Local energies for Rydberg atoms with blockade on a graph of six sites and seven bonds

The bonds ⟨ij⟩ are 1–2, 2–3, 3–4, 3–5, 3–6, 4–6, 5–6. Each atom is 0 or 1 (excited, at energy δ), and bonded atoms are never both excited. Each allowed flip has amplitude −g. Enclose the lowest eigenvalue E₀ for
  (a) g = 1; δ = −2 on site 1, 1 on sites 3, 6 and 2 elsewhere
  (b) g = 2 on sites 4, 5 and 1 elsewhere; δ = 1 on sites 1, 3, 0 on sites 2, 6 and −1 elsewhere

Bounds are rounded outwards (lower ones down, upper ones up). Percentages come from the rounded numbers as printed.

(a) No off-diagonal element is positive, so by Perron–Frobenius some ground state is nonnegative and has every symmetry. Up to the site permutation (4 5), the amplitudes (with their weights) are ψ₁ on 000000 (1), ψ₂ on 100000 (1), ψ₃ on 010000 (1), ψ₄ on 001000 (1), ψ₅ on 000100 (2), ψ₆ on 000001 (1), ψ₇ on 101000 (1), ψ₈ on 100100 (2), ψ₉ on 100001 (1), ψ₁₀ on 010100 (2), ψ₁₁ on 010001 (1), ψ₁₂ on 000110 (1), ψ₁₃ on 100110 (1), ψ₁₄ on 010110 (1). The weight w counts the configurations that share an amplitude. H is symmetric for the squared norm Σ wψ², and ⟨H⟩ = Σ wψ(Hψ)/Σ wψ². On the amplitudes, H acts as
  (Hψ)₁ = −ψ₂ − ψ₃ − ψ₄ − 2ψ₅ − ψ₆
  (Hψ)₂ = −ψ₁ − 2ψ₂ − ψ₇ − 2ψ₈ − ψ₉
  (Hψ)₃ = −ψ₁ + 2ψ₃ − 2ψ₁₀ − ψ₁₁
  (Hψ)₄ = −ψ₁ + ψ₄ − ψ₇
  (Hψ)₅ = −ψ₁ + 2ψ₅ − ψ₈ − ψ₁₀ − ψ₁₂
  (Hψ)₆ = −ψ₁ + ψ₆ − ψ₉ − ψ₁₁
  (Hψ)₇ = −ψ₂ − ψ₄ − ψ₇
  (Hψ)₈ = −ψ₂ − ψ₅ − ψ₁₃
  (Hψ)₉ = −ψ₂ − ψ₆ − ψ₉
  (Hψ)₁₀ = −ψ₃ − ψ₅ + 4ψ₁₀ − ψ₁₄
  (Hψ)₁₁ = −ψ₃ − ψ₆ + 3ψ₁₁
  (Hψ)₁₂ = −2ψ₅ + 4ψ₁₂ − ψ₁₃ − ψ₁₄
  (Hψ)₁₃ = −2ψ₈ − ψ₁₂ + 2ψ₁₃
  (Hψ)₁₄ = −2ψ₁₀ − ψ₁₂ + 6ψ₁₄
The row sums are −6, −7, −2, −1, −2, −2, −3, −3, −3, 1, 1, 0, −1, 3, so E₀ ≥ −7 (Gershgorin).

For any positive ψ, the lowest level is a weighted average of the entry-by-entry ratios Hψ/ψ, as the overlap of ψ with that nonnegative ground state shows. So the least ratio is a lower bound (Barta), while ⟨H⟩ is an upper bound. ψ = (3, 5, 1, 1, 2, 2, 2, 2, 3, 1, 1, 1, 1, 1) gives Hψ = (−13, −22, −4, −4, −3, −5, −8, −8, −10, 0, 0, −2, −3, 3), with ratios of about −4.33, −4.4, −4, −4, −1.5, −2.5, −4, −4, −3.33, 0, 0, −2, −3, 3. The least gives E₀ ≥ −22/5 = −4.4, and ⟨H⟩ = (−39 − 110 − 4 − 4 − 12 − 10 − 16 − 32 − 30 − 2 − 3 + 3)/(9 + 25 + 1 + 1 + 8 + 4 + 4 + 8 + 9 + 2 + 1 + 1 + 1 + 1) = −259/75 ≤ −3.4533.

ψ = (6, 12, 2, 3, 2, 3, 5, 4, 5, 1, 1, 1, 2, 1) gives Hψ = (−24, −48, −5, −8, −8, −9, −20, −16, −20, −1, −2, −3, −5, 3), with ratios of about −4, −4, −2.5, −2.67, −4, −3, −4, −4, −4, −1, −2, −3, −2.5, 3. The least gives E₀ ≥ −4, and ⟨H⟩ = (−144 − 576 − 10 − 24 − 32 − 27 − 100 − 128 − 100 − 2 − 2 − 3 − 10 + 3)/(36 + 144 + 4 + 9 + 8 + 9 + 25 + 32 + 25 + 2 + 1 + 1 + 4 + 1) = −165/43 ≤ −3.8372.

Hence −4 ≤ E₀ ≤ −3.8372, a gap of 8.9% of the trial energy's depth below the best unsymmetrized configuration (at −2). Numerically (uncertified) E₀ ≈ −3.9033, so the lower bound has 59% of the slack.

(b) Now
  (Hψ)₁ = −ψ₂ − ψ₃ − ψ₄ − 4ψ₅ − ψ₆
  (Hψ)₂ = −ψ₁ + ψ₂ − ψ₇ − 4ψ₈ − ψ₉
  (Hψ)₃ = −ψ₁ − 4ψ₁₀ − ψ₁₁
  (Hψ)₄ = −ψ₁ + ψ₄ − ψ₇
  (Hψ)₅ = −2ψ₁ − ψ₅ − ψ₈ − ψ₁₀ − 2ψ₁₂
  (Hψ)₆ = −ψ₁ − ψ₉ − ψ₁₁
  (Hψ)₇ = −ψ₂ − ψ₄ + 2ψ₇
  (Hψ)₈ = −2ψ₂ − ψ₅ − 2ψ₁₃
  (Hψ)₉ = −ψ₂ − ψ₆ + ψ₉
  (Hψ)₁₀ = −2ψ₃ − ψ₅ − ψ₁₀ − 2ψ₁₄
  (Hψ)₁₁ = −ψ₃ − ψ₆
  (Hψ)₁₂ = −4ψ₅ − 2ψ₁₂ − ψ₁₃ − ψ₁₄
  (Hψ)₁₃ = −4ψ₈ − ψ₁₂ − ψ₁₃
  (Hψ)₁₄ = −4ψ₁₀ − ψ₁₂ − 2ψ₁₄
The row sums are −8, −6, −6, −1, −7, −3, 0, −5, −1, −6, −2, −8, −6, −7, so E₀ ≥ −8.

ψ = (5, 3, 4, 1, 5, 2, 1, 3, 1, 4, 1, 6, 4, 5) gives Hψ = (−30, −16, −22, −5, −34, −7, −2, −19, −4, −27, −6, −41, −22, −32), with ratios of about −6, −5.33, −5.5, −5, −6.8, −3.5, −2, −6.33, −4, −6.75, −6, −6.83, −5.5, −6.4. The least gives E₀ ≥ −41/6 ≥ −6.8334, and ⟨H⟩ = (−150 − 48 − 88 − 5 − 340 − 14 − 2 − 114 − 4 − 216 − 6 − 246 − 88 − 160)/(25 + 9 + 16 + 1 + 50 + 4 + 1 + 18 + 1 + 32 + 1 + 36 + 16 + 25) = −1481/235 ≤ −6.3021.

ψ = (13, 6, 10, 2, 15, 3, 1, 7, 2, 12, 2, 19, 9, 15) gives Hψ = (−81, −38, −63, −12, −98, −17, −6, −45, −7, −77, −13, −122, −56, −97), with ratios of about −6.23, −6.33, −6.3, −6, −6.53, −5.67, −6, −6.43, −3.5, −6.42, −6.5, −6.42, −6.22, −6.47. The least gives E₀ ≥ −98/15 ≥ −6.5334, and ⟨H⟩ = (−1053 − 228 − 630 − 24 − 2940 − 51 − 6 − 630 − 14 − 1848 − 26 − 2318 − 504 − 1455)/(169 + 36 + 100 + 4 + 450 + 9 + 1 + 98 + 4 + 288 + 4 + 361 + 81 + 225) = −3909/610 ≤ −6.4081.

Hence −6.5334 ≤ E₀ ≤ −6.4081, a gap of 2.8% of the trial energy's depth below the best unsymmetrized configuration (at −2). Numerically E₀ ≈ −6.4137, so the lower bound has 96% of the slack.